Density-matrix bounds for CH₃CHS as the C1–C2 bond stretches, (6e, 6o)

The model geometry is Cs, with these bond lengths in Å: C1–S 1.62; C1–C2 1.49; C1–H1 1.10; C2–H2 1.09; C2–H3, C2–H4 1.10. Angles: S–C1–C2 126°, H2–C2–C1 112°, H3–C2–C1 110°, H1–C1–C2 115°. Dihedrals: H3–C2–C1–S −122°, H2–C2–C1–S 0°, H1–C1–C2–H2 180°. From there C1–C2 is set to r = 1.3, 1.49, 1.8, 2.2, 2.5, 3 and 3.7 Å, the pieces moving rigidly. At each point H is the Coulomb Hamiltonian of 6 electrons in the 6 natural orbitals of a ¹A′ CASSCF/def2-SVP solution, with 13 inner orbitals (11 a′, 2 a″) kept full. This finite model is defined by its integrals in double precision, and its lower bounds say nothing about the continuum.

Orbitals at 1.49 Å (Cs labels; main atomic weights):
1 (a′): σ(C1–C2); C2 2p 41%, C1 2p 32%
2 (a′): σ(C1–S); S 3p 51%, C1 2p 35%
3 (a″): π(C1–S); S 3p 58%, C1 2p 40%
4 (a″): π*(C1–S); C1 2p 57%, S 3p 40%
5 (a′): σ*(C1–S); S 3p 41%, C1 2s 22%, C1 2p 22%
6 (a′): σ*(C1–C2); C2 2p 34%, C1 2p 33%

E(r) is H's lowest singlet eigenvalue, in millihartree (mEh) from −475.382 hartree. The correlation energy will mean its depth below the restricted Hartree–Fock solution of H that is reached from Φ, the closed-shell determinant of these orbitals with most weight in that state. How do the lower bounds hold up along this path, and do MP2 or coupled cluster fall below them?

Energy bounds are rounded outwards (lower ones down, upper ones up), and MP2, CCSD and CCSD(T) energies towards E. The bounds' gaps, and the percentages that follow, come from the printed numbers.

⟨H⟩ is linear in the one- and two-electron density matrices (the moments), so its minimum under conditions that every state obeys is a lower bound, here certified in interval arithmetic. The minimizing moments are called the optimum. With annihilators a, occupations n = a†a and their total N, ⟨B†B⟩ ≥ 0 for any linear combination B of monomials aa (D), a†a† (Q) or a†a (G). For aaa (T1) or a†aa (T2), the three-electron terms cancel in ⟨B†B + BB†⟩ ≥ 0. The moments are spin-invariant, and obey the sum rules ⟨X(N − 6)⟩ = ⟨XS_z⟩ = 0 for X = 1 or a†a.

Full CI gives the trial state Ψ (¹A′), which is numerically exact, so the gaps below are the lower bounds' own slack.
r | natural occupations | weight of Φ | correlation energy | E ≤
1.3 Å | 1.99 1.97 1.93 0.08 0.03 0.01 | 0.95 | 68.7 | −37.648
1.49 Å | 1.98 1.97 1.92 0.08 0.03 0.02 | 0.94 | 75.9 | −77.110
1.8 Å | 1.97 1.96 1.91 0.09 0.04 0.03 | 0.92 | 87.5 | −52.899
2.2 Å | 1.97 1.91 1.89 0.11 0.09 0.03 | 0.89 | 105 | 5.128
2.5 Å | 1.97 1.90 1.78 0.22 0.10 0.03 | 0.84 | 122 | 38.558
3 Å | 1.97 1.90 1.51 0.49 0.10 0.03 | 0.71 | 161 | 68.180
3.7 Å | 1.97 1.90 1.21 0.79 0.10 0.02 | 0.56 | 216 | 78.898

Lower bounds, with each gap as a share of the correlation energy:
r | DQ | DQG | DQG+T1 | DQG+T1+T2
1.3 Å | −238 (292%) | −41.86 (6.1%) | −38.736 (1.6%) | −37.822 (0.25%)
1.49 Å | −313 (311%) | −82.18 (6.7%) | −78.342 (1.6%) | −77.321 (0.28%)
1.8 Å | −346 (335%) | −59.22 (7.2%) | −54.469 (1.8%) | −53.206 (0.35%)
2.2 Å | −324 (313%) | −2.14 (6.9%) | 3.12 (1.9%) | 4.692 (0.42%)
2.5 Å | −292 (271%) | 31.01 (6.2%) | 36.46 (1.7%) | 38.072 (0.40%)
3 Å | −261 (204%) | 60.74 (4.6%) | 66.244 (1.2%) | 67.718 (0.29%)
3.7 Å | −256 (155%) | 71.88 (3.2%) | 77.260 (0.76%) | 78.474 (0.20%)
mean seconds | 0.05 | 0.09 | 0.2 | 0.8

Next is the DQG optimum, uncertified. An eigenvalue is the least value of a condition's mean square over B with coefficients of norm 1 (– if above −10⁻⁵).
r | DQG gap | largest difference from Ψ's occupations | T1 eigenvalue | T2 eigenvalue | gap closed by T1
1.3 Å | 4.212 | 0.0063 | −0.0044 | −0.0067 | 74%
1.49 Å | 5.07 | 0.0081 | −0.0050 | −0.0081 | 76%
1.8 Å | 6.321 | 0.011 | −0.0077 | −0.011 | 75%
2.2 Å | 7.268 | 0.014 | −0.011 | −0.017 | 72%
2.5 Å | 7.548 | 0.016 | −0.013 | −0.020 | 72%
3 Å | 7.44 | 0.017 | −0.016 | −0.024 | 74%
3.7 Å | 7.018 | 0.017 | −0.019 | −0.030 | 77%

At 1.49 Å, Ψ has the leading weights |222000⟩ 0.939, |220200⟩ 0.032, |211110⟩ 0.012 (digits are occupations of that point's natural orbitals, in order). The DQG optimum violates T1, for example on orbitals 2 [σ(C1–S)], 3 [π(C1–S)] and 5 [σ*(C1–S)]. Take B₁ = a₅↓a₃↑a₂↑ and B₂ = a₅↑a₃↓a₂↑ (braces are anticommutators).
rounded mean of | Ψ | DQG
{B₁†, B₁} = n₂↑n₃↑n₅↓ + (1−n₂↑)(1−n₃↑)(1−n₅↓) = 1 − n₂↑ − n₃↑ − n₅↓ + n₂↑n₃↑ + n₂↑n₅↓ + n₃↑n₅↓ | 0.0046 | 0.0031
{B₂†, B₂} = n₂↑n₃↓n₅↑ + (1−n₂↑)(1−n₃↓)(1−n₅↑) | 0.0016 | −0.0002
{B₁†, B₂} = [n₂↑ + (1−n₂↑)]a†₃↑a†₅↓a₅↑a₃↓ = a†₃↑a†₅↓a₅↑a₃↓ | 0.0017 | 0.0026
The last column's −0.0002 for B₂ is already impossible, and the cross term makes it worse. For B = B₁ − B₂, ⟨B†B + BB†⟩ = 0.0031 − 0.0002 − 2×0.0026 = −0.0023, against 0.0028 in Ψ. Alone, this 2×2 block gives E ≥ −82.14, closing 0.8% of the gap.

That optimum also violates T2, for example on orbitals 2 [σ(C1–S)], 4 [π*(C1–S)] and 5 [σ*(C1–S)]. For B = a†₄↓a₅↑a₂↑, {B†, B} = n₂↑(1−n₄↓)n₅↑ + (1−n₂↑)n₄↓(1−n₅↑) = n₄↓ − n₂↑n₄↓ + n₂↑n₅↑ − n₄↓n₅↑ has the mean 0.0013 in Ψ, but −0.0013 in that optimum. Alone, this inequality gives E ≥ −82.14, closing 0.8% of the gap.

At 2.5 Å, where the DQG gap is largest in mEh, Ψ has the leading weights |222000⟩ 0.836, |220200⟩ 0.098, |202020⟩ 0.032. The DQG optimum violates T1, for example on orbitals 2 [π(C1–S)], 3 [σ(C1–C2)], 4 [σ*(C1–C2)] and 5 [π*(C1–S)]. Take B₁ = a₄↓a₄↑a₂↑ and B₂ = a₅↓a₄↑a₃↑.
rounded mean of | Ψ | DQG
{B₁†, B₁} = n₂↑n₄↑n₄↓ + (1−n₂↑)(1−n₄↑)(1−n₄↓) = 1 − n₂↑ − n₄↑ − n₄↓ + n₂↑n₄↑ + n₂↑n₄↓ + n₄↑n₄↓ | 0.138 | 0.140
{B₂†, B₂} = n₃↑n₄↑n₅↓ + (1−n₃↑)(1−n₄↑)(1−n₅↓) | 0.006 | 0.003
{B₁†, B₂} = [n₄↑ + (1−n₄↑)]a†₂↑a†₄↓a₅↓a₃↑ = a†₂↑a†₄↓a₅↓a₃↑ | 0.024 | 0.036
In the last column the cross term's size exceeds the Cauchy–Schwarz limit √(0.140×0.003) = 0.020. For B = B₁ − 3B₂, ⟨B†B + BB†⟩ = 0.140 + 9×0.003 − 6×0.036 = −0.049, against 0.048 in Ψ. Alone, this 2×2 block gives E ≥ 31.51, closing 6.6% of the gap.

That optimum also violates T2, for example on orbitals 2 [π(C1–S)], 3 [σ(C1–C2)], 4 [σ*(C1–C2)] and 5 [π*(C1–S)]. Take B₁ = a†₃↓a₄↓a₂↑ and B₂ = a†₃↓a₅↓a₃↑.
rounded mean of | Ψ | DQG
{B₁†, B₁} = n₂↑(1−n₃↓)n₄↓ + (1−n₂↑)n₃↓(1−n₄↓) = n₃↓ − n₂↑n₃↓ + n₂↑n₄↓ − n₃↓n₄↓ | 0.138 | 0.140
{B₂†, B₂} = n₃↑(1−n₃↓)n₅↓ + (1−n₃↑)n₃↓(1−n₅↓) | 0.006 | 0.001
{B₁†, B₂} = [(1−n₃↓) + n₃↓]a†₂↑a†₄↓a₅↓a₃↑ = a†₂↑a†₄↓a₅↓a₃↑ | 0.024 | 0.036
In the last column the cross term's size exceeds the Cauchy–Schwarz limit √(0.140×0.001) = 0.012. For B = B₁ − 3B₂, ⟨B†B + BB†⟩ = 0.140 + 9×0.001 − 6×0.036 = −0.067, against 0.048 in Ψ. Alone, this 2×2 block gives E ≥ 31.36, closing 4.6% of the gap.

At 3.7 Å, Ψ has the leading weights |222000⟩ 0.563, |220200⟩ 0.367, |202020⟩ 0.022. The DQG optimum violates T1, for example on orbitals 2 [π(C1–S)], 3 [σ(C1–C2)], 4 [σ*(C1–C2)] and 5 [π*(C1–S)]. Take B₁ = a₄↓a₄↑a₂↑ and B₂ = a₅↓a₄↑a₃↑.
rounded mean of | Ψ | DQG
{B₁†, B₁} = n₂↑n₄↑n₄↓ + (1−n₂↑)(1−n₄↑)(1−n₄↓) = 1 − n₂↑ − n₄↑ − n₄↓ + n₂↑n₄↑ + n₂↑n₄↓ + n₄↑n₄↓ | 0.398 | 0.402
{B₂†, B₂} = n₃↑n₄↑n₅↓ + (1−n₃↑)(1−n₄↑)(1−n₅↓) | 0.009 | 0.003
{B₁†, B₂} = [n₄↑ + (1−n₄↑)]a†₂↑a†₄↓a₅↓a₃↑ = a†₂↑a†₄↓a₅↓a₃↑ | −0.048 | −0.072
In the last column the cross term's size exceeds the Cauchy–Schwarz limit √(0.402×0.003) = 0.035. For B = B₁ + 4B₂, ⟨B†B + BB†⟩ = 0.402 + 16×0.003 − 8×0.072 = −0.126, against 0.158 in Ψ. Alone, this 2×2 block, the better of two tried, gives E ≥ 72.31, closing 6.1% of the gap.

MP2, CCSD (iterated from the CISD amplitudes) and CCSD(T) are floating-point values for the same H, on the restricted Hartree–Fock solution that Φ relaxes to. A value below a lower bound is marked with the first rung that shows it. A ? means that the printed bounds do not decide. Unmarked values lie above E.
r | HOMO–LUMO gap (hartree) | MP2 | CCSD | CCSD(T)
1.3 Å | 0.55 | −23.9 | −36.86 | −37.31
1.49 Å | 0.54 | −61.4 | −76.23 | −76.74
1.8 Å | 0.54 | −33.3 | −51.84 | −52.46
2.2 Å | 0.53 | 33.1 | 6.46 | 5.62
2.5 Å | 0.47 | 76.6 | 40.07 | 38.95
3 Å | 0.32 | 127.4 | 69.84 | 67.93 ?
3.7 Å | 0.21 | 151.9 | 80.49 | 77.02 < DQG+T1
CCSD(T) is below this H's exact energy at 3.7 Å, by at least 78.474 − 77.02 = 1.454 mEh (0.67% of the correlation energy).

One point's lower bound and another's upper bound enclose E(3.7 Å) − E(1.49 Å), which the trial energies put at 156.008.
conditions | at least | at most | width over that
DQG | 71.88 − (−77.110) = 148.99 | 78.898 − (−82.18) = 161.078 | 7.7%
DQG+T1 | 77.260 − (−77.110) = 154.37 | 78.898 − (−78.342) = 157.24 | 1.8%
DQG+T1+T2 | 78.474 − (−77.110) = 155.584 | 78.898 − (−77.321) = 156.219 | 0.41%
DQG proves that 1.49 Å is the lowest of these points in this orbital space, whereas DQ cannot rule out 1.3 Å, 1.8 Å, 2.2 Å, 2.5 Å, 3 Å or 3.7 Å.